Lower bounds from smaller clusters, for charges (+2, −1, −2, −1, +2) of masses (5, 5, 5, 3, 1)

Five point charges move in continuous three-dimensional space, with H = Σ pᵢ²/2mᵢ + Σᵢ<ⱼ qᵢqⱼ/rᵢⱼ and ħ = 1. Particles 1 to 5 have charges +2, −1, −2, −1, +2 and masses 5, 5, 5, 3, 1. E is the bottom of the spectrum, at zero total momentum. Labels such as 12 name groups of particles. Bound E by splitting H.

Bounds are rounded outwards (lower ones down, upper ones up). Gaps, and percentages of them, come from the printed numbers.

If H is split into pieces, E is at least the sum of their ground energies. An attraction −g/r with kinetic energy νk²/2, where the momentum k is conjugate to the separation, has the ground energy −g²/(2ν). An isolated pair has ν = 1/mᵢ + 1/mⱼ:
attracting pairs | g | ν | energy alone
12 | 2 | 0.4 | −5
13 | 4 | 0.4 | −20
14 | 2 | 8/15 | −3.75
25 | 2 | 1.2 | −5/3
35 | 4 | 1.2 | −20/3
45 | 2 | 4/3 | −1.5

Drop the repulsions (15, 23, 24, 34) and divide each particle's kinetic energy equally among its attractions. Rounded down, the pairs get ν₁₂ = ν₁₃ = 1/6; ν₁₄ = 7/30; ν₂₅ = ν₃₅ = 13/30; ν₄₅ = 0.5, so E ≥ −½[4/(1/6) + 16/(1/6) + 4/(7/30) + 4/(13/30) + 16/(13/30) + 4/0.5] ≥ −95.649. Better, particle 1 gives all to 13; 2 gives all to 12; 3 gives all to 13; 4 gives 0.8 to 14 and 0.2 to 45; 5 gives 0.27 to 25, 0.53 to 35 and 0.2 to 45. Then ν₁₂ = 0.2; ν₁₃ = 0.4; ν₁₄ = ν₄₅ = 4/15; ν₂₅ = 0.27; ν₃₅ = 0.53, and E ≥ −½[4/0.2 + 16/0.4 + 2 × 4/(4/15) + 4/0.27 + 16/0.53] ≥ −67.502.

At zero total momentum p₁ can be eliminated, and any combination Σcₙpₙ with cⱼ − cᵢ = 1 (and c₁ = 0) is conjugate to the separation of i and j. A semidefinite program picks
k₁₂ = p₂ + 0.179p₃ + 0.274p₄ + 0.362p₅, ν₁₂ = 0.283
k₁₃ = 0.405p₂ + p₃ + 0.417p₄ + 0.585p₅, ν₁₃ = 0.377
k₁₄ = 0.179p₂ + 0.12p₃ + p₄ + 0.264p₅, ν₁₄ = 0.351
k₂₅ = −0.285p₂ + 0.035p₃ + 0.058p₄ + 0.715p₅, ν₂₅ = 0.424
k₃₅ = 0.098p₂ − 0.097p₃ + 0.117p₄ + 0.903p₅, ν₃₅ = 0.779
k₄₅ = 0.033p₂ + 0.028p₃ − 0.421p₄ + 0.579p₅, ν₄₅ = 0.465
To three decimals, Σνk² is 0.399p₂² + 0.399p₃² + 0.532p₄² + 1.198p₅² + 0.399p₂·p₃ + 0.399p₂·p₄ + 0.4p₂·p₅ + 0.399p₃·p₄ + 0.4p₃·p₅ + 0.398p₄·p₅, and twice the kinetic energy is 0.4p₂² + 0.4p₃² + 0.533p₄² + 1.2p₅² + 0.4p₂·p₃ + 0.4p₂·p₄ + 0.4p₂·p₅ + 0.4p₃·p₄ + 0.4p₃·p₅ + 0.4p₄·p₅. Unrounded, the latter minus the former is positive semidefinite. So E ≥ −½[4/0.283 + 16/0.377 + 4/0.351 + 4/0.424 + 16/0.779 + 4/0.465] ≥ −53.273.

A triple can also keep part of a repulsion. Each takes a positive part of the kinetic form, which fixes its three ν (rounded here, with their shares of the isolated values; the rest of each is spent in triples that lack that pair). Its energy is at least inf (hφ)/φ for its Hamiltonian h and any φ > 0 (Barta). Here log φ is a polynomial of 255 terms in compactified distances, and Bernstein expansions verify the infimum. With optimized shares:
123: potential −1.7/r₁₂ − 1.16/r₁₃ + 1.72/r₂₃, with ν₁₂ = 0.2502 (63%), ν₁₃ = 0.1165 (29%), ν₂₃ = 0.0596 (15%). Its pair 12 alone would have −5.775, and the triple is above −5.8341.
134: potential −0.96/r₁₃ − 1.78/r₁₄ + 1.7/r₃₄, with ν₁₃ = 0.09614 (24%), ν₁₄ = 0.32679 (61%), ν₃₄ = 0.12043 (23%). Its pair 14 alone would have −4.848, and the triple is above −4.8780.
125: potential −0.3/r₁₂ − 0.58/r₂₅ + 0.44/r₁₅, with ν₁₂ = 0.08473 (21%), ν₂₅ = 0.23395 (19%), ν₁₅ = 0.03880 (3.2%). Its pair 25 alone would have −0.7190, and the triple is above −0.7284.
135: potential −1.88/r₁₃ − 3.52/r₃₅ + 3.28/r₁₅, with ν₁₃ = 0.1864 (47%), ν₃₅ = 0.6443 (54%), ν₁₅ = 0.3167 (26%). Its pair 35 alone would have −9.615, and the triple is above −9.6867.
145: potential −0.22/r₁₄ − 0.4/r₄₅ + 0.28/r₁₅, with ν₁₄ = 0.09146 (17%), ν₄₅ = 0.18733 (14%), ν₁₅ = 0.01787 (1.5%). Its pair 45 alone would have −0.4271, and the triple is above −0.4329.
235: potential −0.38/r₂₅ − 0.24/r₃₅ + 0.28/r₂₃, with ν₂₅ = 0.1612 (13%), ν₃₅ = 0.1077 (9.0%), ν₂₃ = 0.0063 (1.6%). Its pair 25 alone would have −0.4479, and the triple is above −0.4525.
245: potential −1.04/r₂₅ − 1.22/r₄₅ + 1/r₂₄, with ν₂₅ = 0.4502 (38%), ν₄₅ = 0.5598 (42%), ν₂₄ = 0.0339 (6.4%). Its pair 45 alone would have −1.329, and the triple is above −1.5821.
345: potential −0.24/r₃₅ − 0.38/r₄₅ + 0.3/r₃₄, with ν₃₅ = 0.09907 (8.3%), ν₄₅ = 0.17312 (13%), ν₃₄ = 0.01181 (2.2%). Its pair 45 alone would have −0.4171, and the triple is above −0.4211.
No attraction goes to 124. So E ≥ −5.8341 − 4.8780 − 0.7284 − 9.6867 − 0.4329 − 0.4525 − 1.5821 − 0.4211 ≥ −24.016.

From above, the separately calculated fragments 245 + 13 give E ≤ −22.478, which 300 correlated Gaussians don't improve. Relative to that energy:
pieces | E ≥ | gap | seconds
pairs, equal shares | −95.649 | 326% | –
pairs, tuned shares | −67.502 | 200% | –
pairs, mixed momenta | −53.273 | 137% | 0.04
triples | −24.016 | 6.8% | 190
Thus −24.016 ≤ E ≤ −22.478, from the row for triples. Triples close 95% of the gap that pairs leave.

The rest is uncertified. The triples' own trial energies add up to −23.831, so up to about 12% of their gap comes from bounding them, and the rest from the splitting. With the repulsions dropped, the best triples would give about −51.9. The last column is the loss, relative to |E|, of the best splitting without that triple and its copies.
triple | loss without it
123 | 22%
134 | 15%
125 | 0.67%
135 | 29%
145 | under 0.5%
235 | 0.59%
245 | 5.8%
345 | under 0.5%